Critical couplings of the triangular well in two dimensions, from Birman–Schwinger traces

In the continuum in two dimensions, H = −∇² − g v(r) (ħ = 1, mass ½), with v(r) = 1 − r for r < 1 and v = 0 beyond. Bound states with |m| = 1 appear at couplings g₁ < g₂ < …. Bound the first two from the sums Tₙ = Σⱼ gⱼ⁻ⁿ, then repeat for |m| = 2 and for |m| = 3.

Bounds are rounded outwards (lower ones down, upper ones up). Percentages come from the printed numbers.

At zero energy the radial function is r f, with f″ + 3f′/r = −g v f and f(0) = 1. It joins 1/r at r = 1 when the Jost function D(g) = f(1) + f′(1)/2 vanishes. In f = Σ(−g)ⁿfₙ, with f₀ = 1, the step from v fₙ to fₙ₊₁ turns r^p into r^(p+2)/((p + 2)(p + 4)). With D = Σ(−g)ⁿdₙ, so that dₙ₊₁ = ∫₀¹ r v fₙ dr/2:

v f₀ = 1 − r
f₁ = r²/8 − r³/15
d₁ = 1/4 − 1/6 = 1/12 ≈ 0.08333333
v f₁ = r²/8 − 23r³/120 + r⁴/15
f₂ = r⁴/192 − 23r⁵/4200 + r⁶/720
d₂ = 1/64 − 23/1200 + 1/180 = 29/14400 ≈ 0.002013889
v f₂ = r⁴/192 − 359r⁵/33600 + 173r⁶/25200 − r⁷/720
f₃ = r⁶/9216 − 359r⁷/2116800 + 173r⁸/2016000 − r⁹/71280
d₃ = 1/2304 − 359/470400 + 173/403200 − 1/12960 = 289/12700800 ≈ 0.00002275447
d₄ ≈ 1.482431×10⁻⁷, d₅ ≈ 6.270909×10⁻¹⁰, d₆ ≈ 1.859461×10⁻¹²

Decimals are shown rounded, and later steps use unrounded values. D is the determinant Π(1 − g/gⱼ) of a positive kernel, so T₁ = d₁, T₂ = d₁T₁ − 2d₂, and so on by Newton's identities:

T₂ = 1/144 − 29/7200 = 7/2400 ≈ 0.002916667
T₃ = 7/28800 − 29/172800 + 289/4233600 = 9/62720 ≈ 0.0001434949
T₄ = 3/250880 − 203/34560000 + 289/152409600 − 2187067/3688312320000 ≈ 7.387299×10⁻⁶
T₅ ≈ 3.837746×10⁻⁷, T₆ ≈ 1.997789×10⁻⁸

Positivity means Tₙ^(−1/n) < g₁ < Tₙ₋₁/Tₙ. By Bonferroni's inequalities, the first zero of D cut off at order n is a lower bound for odd n and an upper one for even n. A validated node count gives 19.197994 < g₁ < 19.197995, and brackets give each printed bound's relative error, from the middle of that interval.

n | Tₙ^(−1/n) | Tₙ₋₁/Tₙ | zero at order n
1 | 12.0 (37%) | none | 12.0 (37%)
2 | 18.51 (3.6%) | 28.6 (49%) | none
3 | 19.100 (0.51%) | 20.4 (6.3%) | 18.60 (3.1%)
4 | 19.181 (0.089%) | 19.43 (1.2%) | 19.256 (0.30%)
5 | 19.1948 (0.017%) | 19.250 (0.27%) | 19.1947 (0.017%)
6 | 19.19736 (0.0033%) | 19.210 (0.063%) | 19.19814 (0.00076%)

Four traces also define a 2×2 Ritz problem, (T₁ − gT₂)(T₃ − gT₄) = (T₂ − gT₃)², or g² − 206.2592g + 3611.669 = 0. Its roots G₁ ≈ 19.32002 and G₂ ≈ 186.94 give g₁ ≤ 19.33, 1.8 times closer than T₃/T₄, and g₂ ≤ 187. Taking G₂⁻⁴ ≈ 8.19×10⁻¹⁰ out of T₄ raises that trace's bound from 19.18132 to g₁ ≥ 19.18185, which removes 3.2% of its error. Taking G₁⁻² ≈ 0.0026791 out of T₂ gives g₂ ≥ 64.8, which is 19% below the node count's g₂ ≈ 79.800.

For |m| = 2, the divisor is (p + 2)(p + 6) and D = f(1) + f′(1)/4:
v f₀ = 1 − r
f₁ = r²/12 − r³/21
d₁ = 1/8 − 1/12 = 1/24 ≈ 0.04166667
v f₁ = r²/12 − 11r³/84 + r⁴/21
f₂ = r⁴/384 − 11r⁵/3780 + r⁶/1260
d₂ = 1/192 − 11/1680 + 1/504 = 13/20160 ≈ 0.0006448413
v f₂ = r⁴/384 − 667r⁵/120960 + r⁶/270 − r⁷/1260
f₃ = r⁶/23040 − 667r⁷/9313920 + r⁸/25920 − r⁹/147420
d₃ = 1/9216 − 667/3386880 + 1/8640 − 1/45360 = 107/20321280 ≈ 5.265416×10⁻⁶
d₄ = 6187/232475443200
T₂ = 1/576 − 13/10080 = 1/2240 ≈ 0.0004464286
T₃ = 1/53760 − 13/483840 + 107/6773760 = 17/2257920 ≈ 7.529053×10⁻⁶
T₄ = 17/54190080 − 13/45158400 + 107/487710720 − 6187/58118860800 = 6049/43589145600 ≈ 1.387731×10⁻⁷
Then g² − 459.7797g + 21728.11 = 0, so 51.81 ≤ g₁ ≤ 53.5 and, from T₂, 101 ≤ g₂ ≤ 407.

For |m| = 3, the divisor is (p + 2)(p + 8) and D = f(1) + f′(1)/6:
v f₀ = 1 − r
f₁ = r²/16 − r³/27
d₁ = 1/12 − 1/18 = 1/36 ≈ 0.02777778
v f₁ = r²/16 − 43r³/432 + r⁴/27
f₂ = r⁴/640 − 43r⁵/23760 + r⁶/1944
d₂ = 1/384 − 43/12960 + 1/972 = 49/155520 ≈ 0.0003150720
v f₂ = r⁴/640 − 641r⁵/190080 + 497r⁶/213840 − r⁷/1944
f₃ = r⁶/46080 − 641r⁷/17297280 + 71r⁸/3421440 − r⁹/262440
d₃ = 1/23040 − 641/7983360 + 497/10264320 − 1/104976 = 2593/1293304320 ≈ 2.004942×10⁻⁶
d₄ ≈ 8.239606×10⁻⁹
T₂ = 1/1296 − 49/77760 = 11/77760 ≈ 0.0001414609
T₃ = 11/2799360 − 49/5598720 + 2593/431101440 = 257/215550720 ≈ 1.192295×10⁻⁶
T₄ ≈ 3.3119300×10⁻⁸ − 4.4570373×10⁻⁸ + 5.5692830×10⁻⁸ − 3.2958424×10⁻⁸ ≈ 1.128333×10⁻⁸
Then g² − 829.1888g + 75082.12 = 0, so 97.0 ≤ g₁ ≤ 103.5 and, from T₃, 151 ≤ g₂ ≤ 726.

In these two cases node counts give g₁ ≈ 52.100 and 98.384, and g₂ ≈ 137.24 and 207.79, so g₂/g₁ goes from 4.16 to 2.63 and 2.11. Bargmann's 1/T₁ now falls short of g₁ by 54% and 63%, and T₂^(−1/2) by 9.2% and 15%. These intervals don't order the second |m| = 1 level and the first |m| = 3 level, which the node count puts at g ≈ 79.800 and 98.384.